Band bottom of a body-centred tetragonal array of quantum dots with space group I4/mmm

A particle in the infinite continuum has H = −∇²/(4π²) + V. The cell is spanned by perpendicular vectors of lengths 1, 1 and 1.5, with the extra translation (1/2, 1/2, 1/2). With centres in fractional coordinates, V = −0.3 in a ball of radius 0.28 centred at (0, 0, 0); and V = 0 elsewhere. Bound its least energy E₀.

Bounds are rounded outwards (lower ones down, upper ones up), and each term in a sum's upper bound is rounded up. Percentage widths come from the printed numbers.

The balls fill f = 2×(4π/3)×0.28³/1.5 ≈ 0.122603 of the cell. So ⟨V⟩ ≈ −0.036781, its variance is σ² ≈ 0.009681, and −0.3 ≤ E₀ ≤ −0.03678. Wave vectors are listed in the reciprocal basis, so exp(2πi G·r) is periodic for integers G = (h, j, l) with h + j + l even, and |G|² = h² + j² + (4/9)l². The ground state is periodic, and every wave but the constant has kinetic energy t = |G|² ≥ 13/9. Temple's bound is ⟨V⟩ − σ²/(13/9 − 0.3 − ⟨V⟩) ≥ −0.04498. Capping all those t at 13/9 lowers H to 13/9 + V minus 13/9 times the projector on the constant. So E is a lower bound if 13/9 + V − E is positive, with harmonic mean at least 13/9. At E = −0.04468 that mean is 1/(0.122603/(13/9 − 0.25532) + 0.877397/(13/9 + 0.04468)) ≈ 1.444446.

The Fourier coefficients are V(G) = V f F S, where F = 3(sin x − x cos x)/x³ at x = 2π|G| × radius, and S is the mean of exp(−2πi G·r) over the centres. Let w sum |V(G)|² over a set of equivalent G, so that by Parseval the w total σ². Off the constant, H ≥ t − 0.3, so by the Schur complement any E below 103/90 with Σ w/(t − 0.3 − E) ≤ ⟨V⟩ − E is a lower bound. Try E = −0.04221, with F and w calculated from unrounded values:

G | count | t | x | F | S | w | w/(t − 0.25779) ≤
(1, 0, 1) | 8 | 13/9 | 2.11 | 0.619 | 1 | 0.004143 | 0.003492
(0, 0, 2) | 2 | 16/9 | 2.35 | 0.548 | 1 | 0.0008111 | 0.000534
(1, 1, 0) | 4 | 2 | 2.49 | 0.503 | 1 | 0.001370 | 0.000787
(1, 1, 2) | 8 | 34/9 | 3.42 | 0.226 | 1 | 0.0005535 | 0.000158
(2, 0, 0) | 4 | 4 | 3.52 | 0.200 | 1 | 0.000216 | 0.000058
(1, 0, 3) | 8 | 5 | 3.93 | 0.101 | 1 | 0.000110 | 0.000024
(2, 1, 1) | 16 | 49/9 | 4.11 | 0.066 | 1 | 9.43×10⁻⁵ | 0.000019
(2, 0, 2) | 8 | 52/9 | 4.23 | 0.043 | 1 | 1.99×10⁻⁵ | 0.000004

The remaining 0.002363, or 24% of σ², has t ≥ 64/9 and adds at most 0.000345. The total, 0.005421, is under ⟨V⟩ − E ≥ 0.005429, so E₀ ≥ −0.04221, which beats −0.04468.

In real space, cut out a ball of radius 0.5 around each dot, with a free (Neumann) wall, which can only lower the energy. These don't overlap, and H ≥ 0 between them. At E = −0.05795 the radial solution sin(qr)/r has q ≈ 3.09124, no node, and u′/u ≈ −0.9399 at r = 0.28. The outer solution, with decay rate 1.51254 and no slope at the wall, has the lower value −0.9401 there. Joined, they make a positive u with Hu ≥ Eu, so E₀ ≥ −0.05795, which is no better than −0.04221.

Now keep all waves below t = Λ, and write [g] for a function's matrix in them. Schur's bound subtracts ([V²] − [V]²)/(Λ − 0.3 − E) from [V]. Capping the kinetic energy at Λ replaces [V] by [1/(Λ + V − E)]⁻¹ − Λ + E, since a positive g is at least [1/g]⁻¹. Either way, E is a lower bound if t plus that matrix has no eigenvalue below E.

waves | Λ | Ritz (upper) | Schur | capped | width/(⟨V⟩ − E₀) | time
1 | 13/9 | −0.0367 | −0.0450 | −0.0447 | 164% | 3 ms
15 | 34/9 | −0.0411 | −0.0424 | −0.0423 | 25% | 4 ms
59 | 64/9 | −0.04153 | −0.04192 | −0.04192 | 8.0% | 10 ms
153 | 121/9 | −0.04161 | −0.04176 | −0.04175 | 2.9% | 34 ms
379 | 229/9 | −0.041633 | −0.041692 | −0.041692 | 1.2% | 0.2 s
975 | 421/9 | −0.041647 | −0.041671 | −0.041671 | 0.49% | 2.8 s

So −0.041671 ≤ E₀ ≤ −0.041647. From 153 waves on, the width falls about as Λ^−1.4. The Ritz state has kinetic energy 0.0054, and 16% of its weight in the balls, which fill 12%.

Second-order perturbation theory has Σw/t ≈ 0.002868 + 0.000456 + 0.000685 + 0.000147 + 0.000054 + 0.000022 + 0.000017 + 0.000003, plus at most 0.000333. Its energy, in [−0.04137, −0.04103], is provably too high.

At other strengths:

V scaled by | ⟨V⟩ | capped, one wave | E₀ from 379 waves
−1 | 0.03678 | 0.03100 | [0.032816, 0.032862]
0.25 | −0.00920 | −0.00964 | [−0.009478, −0.009474]
1 | −0.03678 | −0.04468 | [−0.041692, −0.041633]
4 | −0.14712 | −0.35470 | [−0.2586, −0.2571]